The spin of five strongly repelling electrons on an eight-dot piece of the triangular lattice

The dots, with one orbital each, lie on a triangular grid:

   1   2   3
 4   5       6
       7   8

The 10 nearest-neighbour bonds are 1–2–3, 4–5, 7–8, 1–4, 1–5, 2–5, 3–6, 5–7 and 6–8. The Hamiltonian is H = −t Σ hᵢⱼ + U Σ nᵢ↑nᵢ↓, where hᵢⱼ = Σσ (c†ᵢσ cⱼσ + h.c.) hops along a bond. Here t = −1, so energies are in units of |t|.

This finite Hubbard model holds five electrons, and E(S) is its lowest energy with total spin S. Which spin does the ground state have at large U, and from which U on can that be proved?

Each U that suffices for the proof is rounded up, as are bounds marked ≤, and any U up to which a trial state wins is rounded down. Ratios and percentages come from the printed numbers.

The one-electron levels are −2.11935, −1.45872, −1.25903, −0.65156, 0.08676, 1.03767, 1.56432 and 2.79990. The fully polarized state fills the lowest five, for an energy of −5.4019 at any U. Let T be the hopping, P project on states with no doubly occupied dot, and Q = 1 − P. At U = ∞ only PTP is left.

S | multiplets in P | in Q | lowest of T | lowest of PTP
1/2 | 280 | 728 | −8.4152 | −5.3336
3/2 | 224 | 280 | −7.6080 | −5.3662
5/2 | 56 | 0 | −5.4019 | −5.4019

The sextet wins at U = ∞, and since that state feels no repulsion, its energy E* ≈ −5.4019 is an upper bound at every U. For another spin, let γ be the height of PTP above E*, and κ the depth of T below E*, so that Q(H − E*)Q ≥ U − κ. With B = QTP, the Schur complement shows that this spin lies above E* once U > κ + ‖B(PTP − E*)⁻¹B†‖, and more crudely once U > κ + ‖B‖²/γ. For S = 3/2 the crude value is about 2.2061 + 13.14/0.0357. Keeping all of QHQ gives the exact U at which the spin passes E*. Each value is rounded up and verified (0.8 s in all), and covers every larger U.

S | κ | γ | ‖B‖² | U that suffices: crude | with the resolvent | with all of QHQ
1/2 | 3.0133 | 0.0683 | 19.69 | 292 | 58.8 | 53.7
3/2 | 2.2061 | 0.0357 | 13.14 | 371 | 64.5 | 60.3

So the ground state is a sextet for every U ≥ 60.3. The crude test asks for 6.2 times that, and the resolvent for 1.07 times. Trial states show where full polarization fails. Moving the top electron to the lowest orbital with its spin reversed gains 2.2061, and costs U times the double occupancy Σ⟨nᵢ↑⟩⟨nᵢ↓⟩ = 0.655×0.016 + 0.459×0.202 + 0.506×0.136 + 0.417×0.076 + 0.611×0.211 + 0.428×0.109 + 0.395×0.140 + 0.528×0.110 ≈ 0.493. A Gutzwiller factor g on the doubly occupied amplitudes trades one for the other.

g | ⟨T⟩ − E* ≤ | double occupancy ≤ | beats E* for U <
1 | −2.2061 | 0.49290 | 4.47
0.7 | −2.0347 | 0.32263 | 6.30
0.5 | −1.6409 | 0.19550 | 8.39
0.3 | −0.9399 | 0.08045 | 11.68
0.2 | −0.4749 | 0.03743 | 12.68
0.1 | 0.0482 | 0.00963 | never

The best state with one reversed spin beats E* up to U = 60.2. The threshold for full polarization therefore lies between 60.2 and 60.3. The table's best Gutzwiller state gets to 21% of the latter. Uncertified values of E(S) − E*, for the spins that depend on U, are:

U | S = 1/2 | S = 3/2
2 | −1.869 | −1.419
5 | −1.043 | −0.799
10 | −0.510 | −0.395
20 | −0.174 | −0.150
50 | −0.005 | −0.010
100 | 0.032 | 0.015
200 | 0.050 | 0.026

Other electron numbers N < 8 go the same way. Near ties at U = ∞ are left undecided.

N | E* | other S | κ | γ | ‖B‖² | U with the resolvent | with all of QHQ
2 | −3.7744 (S = 0) | 1 | −0.1963 | 0.1963 | 0.00 | 0 | 0
3 | −4.9063 (S = 1/2) | 3/2 | −0.0692 | 0.0692 | 0.00 | 0 | 0
4 | −5.4887 (S = 2) | 0 | 1.6674 | 0.1146 | 19.08 | 28.9 | 24.6
4 | the same | 1 | 1.4678 | 0.0440 | 13.01 | 62.1 | 58.1
6 | −4.501 (S = 1 or 2, within 0.01) | – | – | – | – | – | –
7 | −2.800 (S = 1/2, 3/2, 5/2 or 7/2, within 0.01) | – | – | – | – | – | –